Randomly frozen atoms in a harmonic triangular bilayer: the zero-point energy

Atoms of mass 1 on the infinite triangular bilayer (one layer directly above the other) have one displacement x each. A site has 6 in-plane bonds and 1 interlayer bond. A bond costs ½K(x_i − x_j)², with K = 1 (in-plane) and 2 (interlayer), and each site has a tether ½x². Independently, with probability 3/4, each atom is frozen in place.
Bound the quantum ground-state energy per atom, e, with ħ = 1.

Bounds and ranges, including those in percent, are rounded outwards (lower ends down, upper ends up). Gaps and other percentages come from the printed bounds.

Let ξ = 1 or 0 be the factor on an atom's inverse mass, so that ξ_k = ⟨ξᵏ⟩ = 1/4 for every k ≥ 1. With D the force-constant matrix in mass-weighted coordinates, e = ½ tr √D per atom. This is 1.471164 to 1.471165 if every ξ = 1, and 0 if every ξ = 0. It is jointly concave in the ξ's and, as a trace norm, jointly convex in their square roots. By Jensen's inequality, the uniform crystal with ξ = 1/4 gives e ≤ 0.736, and that with ξ = 1/16 = ⟨√ξ⟩² gives e ≥ 0.367. The latter is also the energy of two pure domains, up to rounding.

At most μ₀ = 1/4 mode per atom can have ω > 0. The moments μ_k = tr Dᵏ per atom are sums over closed walks on the atoms. Staying has the weight 9/m, and stepping along a bond −K/m. Using one atom j times brings a factor ξ_j:
μ₁ = 9ξ₁ = 9/4
μ₂ = 81ξ₂ + 10ξ₁² = 167/8
μ₃ = 729ξ₃ + 270ξ₁ξ₂ − 12ξ₁³ = 3183/16
μ₄ = 6561ξ₄ + 3240ξ₁ξ₃ + 1642ξ₂² − 276ξ₁²ξ₂ + 72ξ₁⁴ = 62123/32
μ₅ = 59049ξ₅ + 36450ξ₁ξ₄ + 37440ξ₂ξ₃ − 1350ξ₁²ξ₃ − 1410ξ₁ξ₂² + 2760ξ₁³ξ₂ − 300ξ₁⁵ = 4953021/256

Now 2e sums ω over the modes, and μ_k sums ω²ᵏ. By Hölder's inequality, e ≤ ½√(μ₀μ₁) ≤ 0.3750 and e ≥ ½√(μ₁³/μ₂) ≥ 0.3693. Polynomials that are nonnegative for ω ≥ 0 and have no odd power beyond ω, summed over the modes, do better:
(ω − 3)⁴(ω² + 12ω + 45) = ω⁶ − 45ω⁴ + 1215ω² − 3888ω + 3645 ≥ 0, so 7776e ≤ 3645μ₀ + 1215μ₁ − 45μ₂ + μ₃, or e ≤ 0.3736.
ω(ω − 3)⁴(ω³ + 12ω² + 52.2ω + 86.4) = ω⁸ − 37.8ω⁶ + 567ω⁴ − 5103ω² + 6998.4ω ≥ 0, so 13996.8e ≥ 5103μ₁ − 567μ₂ + 37.8μ₃ − μ₄, or e ≥ 0.3732.

Such polynomials with n double roots need the moments up to μ_2n, and the best roots are Gauss nodes. The moments are exact, from an expansion in the fluctuations of ξ with the listed number of terms.
n | μ_2n/μ_(2n−1) | terms | e ≥ | e ≤ | gap/upper bound | seconds from n − 1 to n
2 | 9.76 | 895 | 0.373325 | 0.373514 | 0.051% | 0.003
3 | 10.2 | 8103 | 0.373480 | 0.373489 | 0.0024% | 0.01
In all, 0.373480 ≤ e ≤ 0.373489.

The random mixture lies 1.546% to 1.550% above two pure domains. At other probabilities, with n = 4:
probability | μ₁ | μ₂ | e ≥ | e ≤ | excess over domains
0.1 | 8.1 | 81 | 1.32710 | 1.32747 | 0.23% to 0.26%
0.25 | 6.75 | 66.375 | 1.109879 | 1.109987 | 0.589% to 0.600%
0.5 | 4.5 | 43 | 0.743672 | 0.743684 | 1.099% to 1.102%
0.9 | 0.9 | 8.2 | 0.149763 | 0.149764 | 1.798% to 1.800%